Stretching zero-point energy of acetyl bromide

Consider the 6 bonds of acetyl bromide (SMILES CC(=O)Br), leaving out all other motion: 1 is C–C (1.502 Å, a = 1.88 Å⁻¹); 2 is C–O (1.181 Å, a = 2.28 Å⁻¹); 3 is C–Br (2.006 Å, a = 1.53 Å⁻¹); 4 is C–H (1.099 Å, a = 1.92 Å⁻¹); 5 and 6 are C–H (1.100 Å, a = 1.92 Å⁻¹). With Δrᵢ a bond's extension and aᵢ its Morse parameter, let xᵢ = aᵢΔrᵢ ∈ ℝ, pᵢ = −i∂/∂xᵢ and yᵢ = 1 − exp(−xᵢ). Wilson's kinetic matrix and B3LYP/def2-SVP force constants, rounded and without couplings under 0.4%, give symmetric matrices g and f. In cm⁻¹, H = p·gp + y·fy, with

p·gp = 9.93p₁² + 12.8p₂² + 3.79p₃² + 66.8(p₄² + p₅² + p₆²) − 7.5p₁p₂ − 3p₁p₃ − 3.3p₁p₄ − 3.4(p₁p₅ + p₁p₆) − 4.9p₂p₃ − 3.6(p₄p₅ + p₄p₆) − 3.1p₅p₆,
y·fy = 32000y₁² + 74500y₂² + 20200y₃² + 36900y₄² + 36700(y₅² + y₆²) + 6500y₁y₂ + 4500y₁y₃ + 580y₁y₄ + 730(y₁y₅ + y₁y₆) + 14000y₂y₃.

Bound its lowest eigenvalue E. All claims are about this model, not about experiment.

Bounds, including any figure marked "at least", are rounded outwards (lower ones down, upper ones up); within lower bounds, ε and d·η/2 are rounded up, and the bonds' energies down. The percentages below come from the printed numbers.

Uncoupled, each bond would be a Morse oscillator with energy √(gᵢᵢfᵢᵢ) − gᵢᵢ/4, in all 561.220 + 973.324 + 275.744 + 1553.306 + 2·1549.046 = 6461.686. Since |2gᵢⱼpᵢpⱼ| ≤ ε(gᵢᵢpᵢ² + gⱼⱼpⱼ²) for ε = |gᵢⱼ|/√(gᵢᵢgⱼⱼ), and likewise for f, paying for the cross terms leaves the shares (0.223, 0.315, 0.403, 0.881, 0.882, 0.882) of the gᵢᵢ and (0.813, 0.752, 0.73, 0.991, 0.989, 0.989) of the fᵢᵢ. So E ≥ 239.46 + 474.26 + 149.69 + 1452.27 + 2·1447.62 = 5210.92, and with one quantum in bond 3 the next level is at least 5508.01.

Completing a square with any vector field F(x) gives p·gp ≥ div F − F·g⁻¹F. Take F = N(y − η) for a matrix N with diagonal d, so that div F = Σdᵢ(1 − yᵢ), and put η = f⁻¹d/2. What remains is a quadratic form, and

E ≥ tr N − d·η/2 whenever f − Nᵀg⁻¹N ⪰ 0.

For N = diag(299, 685.1, 154, 1483.1, 1481.2, 1481.2) that matrix has the pivots 19600, 17300, 10400, 3230, 2300, 4.53, and E ≥ 5583.6 − 46.85. The choice N = √(gf) makes the matrix vanish. Its trace is half the sum of the harmonic frequencies 467.5, 1042.5, 1951.0, 3053.4, 3167.6, 3181.1, which before their rounding is at least 6431.60. It has d = (535.37, 958.19, 238.36, 1569.40, 1565.15, 1565.15) and η = (0.00688, 0.00584, 0.00311, 0.0212, 0.0213, 0.0213), whose unrounded values give d·η/2 ≤ 54.93.

From above, take the product of exp(−bᵢ(1 − mᵢ)xᵢ + bᵢyᵢ), with b = (56.77, 76.29, 73.01, 23.5, 23.44, 23.44) and means ⟨y⟩ = m = (0.00725, 0.00586, 0.00401, 0.0212, 0.0213, 0.0213). Its energy is 3203.71 (kinetic) + 3203.80 (variances) + 55.50 (m·fm). Ritz's method multiplies it by polynomials in y. Each distance below is to the best opposite bound, 6376.67 or 6376.92, relative to the anharmonic correction 54.93.

method | bound | distance | time
N diagonal | ≥ 5536.75 | 1530% | 30 ms
N on bonds that meet (24 entries) | ≥ 6375.3 | 2.9% | 40 ms
N full (36 entries) | ≥ 6376.67 | 0.46% | 20 ms
degree 0 (1 function) | ≤ 6463.1 | 157% | 40 ms
degree 2 (28 functions) | ≤ 6384.6 | 14% | 50 ms
degree 4 (210 functions) | ≤ 6377.8 | 2.1% | 60 ms
degree 6 (924 functions) | ≤ 6377.00 | 0.60% | 80 ms
degree 8 (3003 functions) | ≤ 6376.92 | 0.46% | 100 ms

Temple's inequality cannot start, since 5508.01 is 869 below the trial energy. So 6376.67 ≤ E ≤ 6376.92 for acetyl bromide, and the uncoupled value is too high by at least 84.

Forcing some entries of N to zero, and maximizing its trace again, shows what the 5 kinds of pair with the largest |NᵢⱼNⱼᵢ| are worth; the loss is the fall in the lower bound. Couplings are relative to the geometric mean of the diagonal, and the correlation of the y's is the Ritz state's.

pairs | bonds | in g | in f | correlation | loss
(1,2) | C–C, C–O | −0.333 | 0.067 | −0.188 | 210
(2,3) | C–O, C–Br | −0.352 | 0.180 | −0.231 | 130
(1,3) | C–C, C–Br | −0.245 | 0.088 | −0.189 | 100
(1,4) | C–C, C–H | −0.064 | 0.008 | −0.033 | 28
(4,5) (4,6) | C–H, C–H | −0.027 | 0 | −0.013 | 59

For other masses, recalculate the full N, and the Ritz value at degree 8 with b and m adapted to the new g. A deuteron on bond 4 makes g₄₄ = 35.99 and 5965.59 ≤ E ≤ 5965.84. A deuteron on bond 5 makes g₅₅ = 35.99 and 5966.70 ≤ E ≤ 5966.95. In this model deuterium therefore prefers bond 4 (C–H), by at least 0.86 cm⁻¹.

Gaps and ratios use the printed bounds unless stated. Intermediate decimals and uncertified values are each rounded from full precision. The final lower bound is that of the full N, kept to eight decimals.